A one-dimensional cluster A₂BC with contact forces

The real line holds two bosons A of mass 5, one particle B of mass 1 and one particle C of mass 3. H = Σpᵢ²/2mᵢ + Σgᵢⱼδ(xᵢ − xⱼ) over six pairs (ħ = 1), where g(AA) = 1, g(AB) = −2, g(AC) = −1 and g(BC) = −2. Is A₂BC stable, and where is the bottom E of its spectrum?

Decimal bounds, including those on the margin of stability, are rounded outwards (lower ones down, upper ones up). Percentages come from the printed bounds.

A pair of reduced mass μ has the cusp exp(−κ|x|), with κ = −μg: κ(AA) = −1 × 5/2 = −5/2, κ(AB) = 2 × 5/6 = 5/3, κ(AC) = 1 × 15/8 = 15/8 and κ(BC) = 2 × 3/4 = 3/2. So AB is bound at −½ × 5/3 × 2 = −5/3, AC is bound at −½ × 15/8 × 1 = −15/16 and BC is bound at −½ × 3/2 × 2 = −3/2.

Hall–Post: the internal kinetic energy is the sum of the pairs' relative ones with weights (mᵢ + mⱼ)/14, and each weight divides that pair's energy. Dropping the AA repulsion leaves E ≥ −2 × (5/3)/(3/7) − 2 × (15/16)/(4/7) − (3/2)/(2/7) = −4697/288 ≥ −16.3091.

Barta: E is at least the least Hψ/ψ of any positive ψ. The product ψ of the six cusps cancels every δ, and decays in each gap at the rate a = Σκ of the pairs spanning it. With vᵢ = −∂ᵢ ln ψ/mᵢ, the six orderings up to reflection have
ordering | a | v | Hψ/ψ = −Σ½mv² | probability, rounded to sum to 1
AABC | 25/24, 85/12, 21/4 | −5/24, −29/24, 11/6, 7/4 | −125/1152 − 4205/1152 − 121/72 − 147/32 = −5779/576 | 0.0443
AACB | 25/24, 85/12, 29/6 | −5/24, −29/24, 3/4, 29/6 | −125/1152 − 4205/1152 − 27/32 − 841/72 = −9379/576 | 0.0482
ABAC | 25/24, 61/24, 21/4 | −5/24, −3/2, −13/24, 7/4 | −125/1152 − 9/8 − 845/1152 − 147/32 = −3779/576 | 0.1236
ABCA | 25/24, 61/24, 25/24 | −5/24, −3/2, 1/2, 5/24 | −125/1152 − 9/8 − 3/8 − 125/1152 = −989/576 | 0.6230
ACAB | 25/24, 61/24, 29/6 | −5/24, −1/2, −11/24, 29/6 | −125/1152 − 3/8 − 605/1152 − 841/72 = −7309/576 | 0.1343
BAAC | 29/6, 61/24, 21/4 | −29/6, 11/24, −13/24, 7/4 | −841/72 − 605/1152 − 845/1152 − 147/32 = −10099/576 | 0.0266
The least value, in BAAC, proves E ≥ −10099/576 ≥ −17.5330. The probabilities go as 1/Πa, and averaging with their unrounded values gives E ≤ −5.2807.

The v need not be a gradient. Squaring ∂ᵢ + mᵢvᵢ proves E ≥ −max Σ½mv² whenever the separation speeds of two neighbours, before and after their exchange, add up to at least −2g: −2 for AA, 4 for AB, 2 for AC and 4 for BC. The optimum rounds to this, with v reversed and negated in mirror images.
ordering | v | Σ½mv²
AABC | −0.19, −1.19, 1.23, 1.9 | 9.80195
AACB | 0, −1, 0.42, 3.75 | 9.79585
ABAC | −1.18, −1.27, 0.31, 1.88 | 9.8293
ABCA | −1.37, −1.25, 0.75, 1.18 | 9.79825
ACAB | −0.72, −0.41, 0.17, 4.05 | 9.82165
BAAC | −3.59, 0.5, −0.5, 1.19 | 9.8182
In BAAC, for instance, BA has 4.09 − 0.09 = 4 with ABAC, AA has 2 × (−1) = −2 and AC has 1.69 + 0.31 = 2 with BACA. Hence E ≥ −9.8293.

For an upper bound, let the rate in a gap depend freely on the two groups that it separates: a = 3.5 for A–ABC, 4.1 for B–A₂C, 5.3 for C–A₂B, 6.9 for A₂–BC and 4.8 for AB–AC.
ordering | probability, rounded to sum to 1 | v | Σ½mv² | contacts Σga
AABC | 0.1112 | −0.7, −0.68, 1.6, 53/30 | 8.343 | 3.5 − 13.8 − 10.6 = −20.9
AACB | 0.1437 | −0.7, −0.68, 14/15, 4.1 | 12.09 | 3.5 − 6.9 − 8.2 = −11.6
ABAC | 0.1599 | −0.7, −1.3, −0.1, 53/30 | 6.777 | −7 − 9.6 − 5.3 = −21.9
ABCA | 0.2421 | −0.7, −1.3, 13/30, 0.7 | 3.577 | −7 − 9.6 − 3.5 = −20.1
ACAB | 0.2066 | −0.7, −13/30, 0.14, 4.1 | 9.961 | −3.5 − 4.8 − 8.2 = −16.5
BAAC | 0.1365 | −4.1, −0.14, −0.1, 53/30 | 13.16 | −8.2 + 4.8 − 5.3 = −8.7
The unrounded entries give E ≤ −8.4856, and sums of 3, 8 and 24 such functions, with identical particles told apart and then symmetrized, give −8.6998, −8.8043 and −8.8375 (1.5 s).

Against E ≤ −8.8375, relative gaps are 85% for Hall–Post, 98% for Barta and 11% for the unrounded v, whose bound is −9.8112 (20 ms). Dropping the AA repulsion lowers that to −10.995. Uncertified, the optimum's multipliers (and the trial state) give probability 0.207 (0.215) to ACAB, 0.122 (0.197) to ABCA and 0.128 (0.163) to ABAC, the trial state's three likeliest orderings, while ⟨δ⟩ is 0.36 (1.30) for AA, 2.51 (2.27) for AB, 2.48 (2.58) for AC and 2.50 (2.37) for BC.

The same bound on the fragments gives thresholds of at least −5.6760 for A + ABC, at least −4.0145 for C + A₂B, −125/48 for AB + AC, at least −1.8262 for B + A₂C and −3/2 for A₂ + BC. So A₂BC is stable, by at least 3.1615, or about 36% of |E|.